Weighted Anderson clusters for a spin-1 Heisenberg strip with one site, one triangle and five squares per cell

Each site n ∈ ℤ has a spin Sₙ of length 1 (ħ = 1), and

H = Σₙ [Sₙ·Sₙ₊₂ + Sₙ·Sₙ₊₃ + 1.5 Sₙ·Sₙ₊₄].

Bound the ground-state energy per site, e, by sharing each coupling among its copies in a finite cluster, equally and then optimally.

Gaps come from the printed, rounded bounds.

If the translates of K add up to H, then e is at least K's lowest level. All bounds are verified and rounded outwards. On S₁…S₅, equal shares give

K = (1/3) (S₁·S₃ + S₂·S₄ + S₃·S₅) + (1/2) (S₁·S₄ + S₂·S₅) + (3/2) S₁·S₅.

The lowest sectors of K begin at −4.009 for total spin 0 (6 multiplets), −4.3772 for 1 (15), −3.886 for 2 (15) and −2.885 for 3 (10). So e ≥ −4.378.

The lowest multiplet has ⟨S₁·S₃⟩ = −0.07, ⟨S₂·S₄⟩ = −1.70 and ⟨S₃·S₅⟩ = −0.07. To first order, moving part of a positive coupling to a copy with a higher mean raises the level. Optimizing and rounding gives

K = 0.6 S₁·S₃ − 0.2 S₂·S₄ + 0.6 S₃·S₅ + 0.5 S₁·S₄ + 0.5 S₂·S₅ + 1.5 S₁·S₅.

The lowest sectors of K begin at −3.560 for total spin 0, −3.624 for 1, −3.7534 for 2 and −3.320 for 3. So e ≥ −3.754. This cluster's −3.721 in the table below uses the shares before rounding.

Matrix-product states of bond dimension χ give e ≤ −2.375 (χ = 2), −2.551 (χ = 4), −2.692 (χ = 8), −2.817 (χ = 16), −2.894 (χ = 32) and −2.916 (χ = 48). The table has each cluster's lower bound with equal shares, that level's total spin, and the bound with optimized shares. A gap is the distance to −2.916 as a fraction of |e| ≈ 2.916.

cluster | states | equal shares | total spin | gap | optimized | gap | time
S₁…S₅ | 243 | −4.378 | 1 | 50% | −3.721 | 28% | 0.03 s
S₁…S₆ | 729 | −3.821 | 0 | 31% | −3.711 | 27% | 0.1 s
S₁…S₇ | 2187 | −3.767 | 0 | 29% | −3.661 | 26% | 0.3 s
S₁…S₈ | 6561 | −3.636 | 0 | 25% | −3.467 | 19% | 0.6 s
S₁…S₉ | 19683 | −3.435 | 1 | 18% | −3.188 | 9.3% | 9 s

So −3.188 ≤ e ≤ −2.916. The lower bound comes from the row S₁…S₉, by a separate certificate that is not printed. On S₁…S₇ optimizing gains 0.106. With the rest kept equal, reweighting Sₙ·Sₙ₊₂ and Sₙ·Sₙ₊₃ alone recovers 96% of the unrounded gain; Sₙ·Sₙ₊₄ alone, 14% (separate gains need not add up).

On S₁…S₉, the rounded shares below, listed from left to right, prove e ≥ −3.192. This cluster's −3.188 in the table above uses the shares before rounding. At the optimum, some state of the lowest level gives all copies of a term one mean. The means are uncertified.

term | copies' means at equal shares | new shares | common mean at the optimum | trial state
Sₙ·Sₙ₊₂ | −0.55, −0.80, −0.04, 0.48, −0.04, −0.80, −0.55 | 0.24, −0.09, 0.36, −0.02, 0.36, −0.09, 0.24 | −0.320 | −0.299
Sₙ·Sₙ₊₃ | −1.27, −1.06, −0.55, −0.55, −1.06, −1.27 | 0.04, 0.46, 0, 0, 0.46, 0.04 | −1.095 | −1.042
Sₙ·Sₙ₊₄ | −1.21, −1.48, −1.78, −1.48, −1.21 | 0.66, 0.05, 0.08, 0.05, 0.66 | −1.181 | −1.051

Periodic rings have the uncertified energies per site −2.4298 for 9 sites (above [−3.188, −2.916]) and −1.8661 for 10 (above).

With coupling J on Sₙ·Sₙ₊₄, the cluster S₁…S₅ has these rounded best shares. The upper bounds use χ ≤ 16.

J | equal-share bound | shares of Sₙ·Sₙ₊₂ | Sₙ·Sₙ₊₃ | e ≥ | e ≤
0.375 | −2.680 | 0.4, 0.2, 0.4 | 0.5, 0.5 | −2.612 | −2.032
0.75 | −3.178 | 0.5, 0, 0.5 | 0.5, 0.5 | −2.871 | −2.226
2.25 | −5.701 | 0.6, −0.2, 0.6 | 0.5, 0.5 | −4.906 | −3.569
3 | −7.089 | 0.6, −0.2, 0.6 | 0.5, 0.5 | −6.322 | −4.464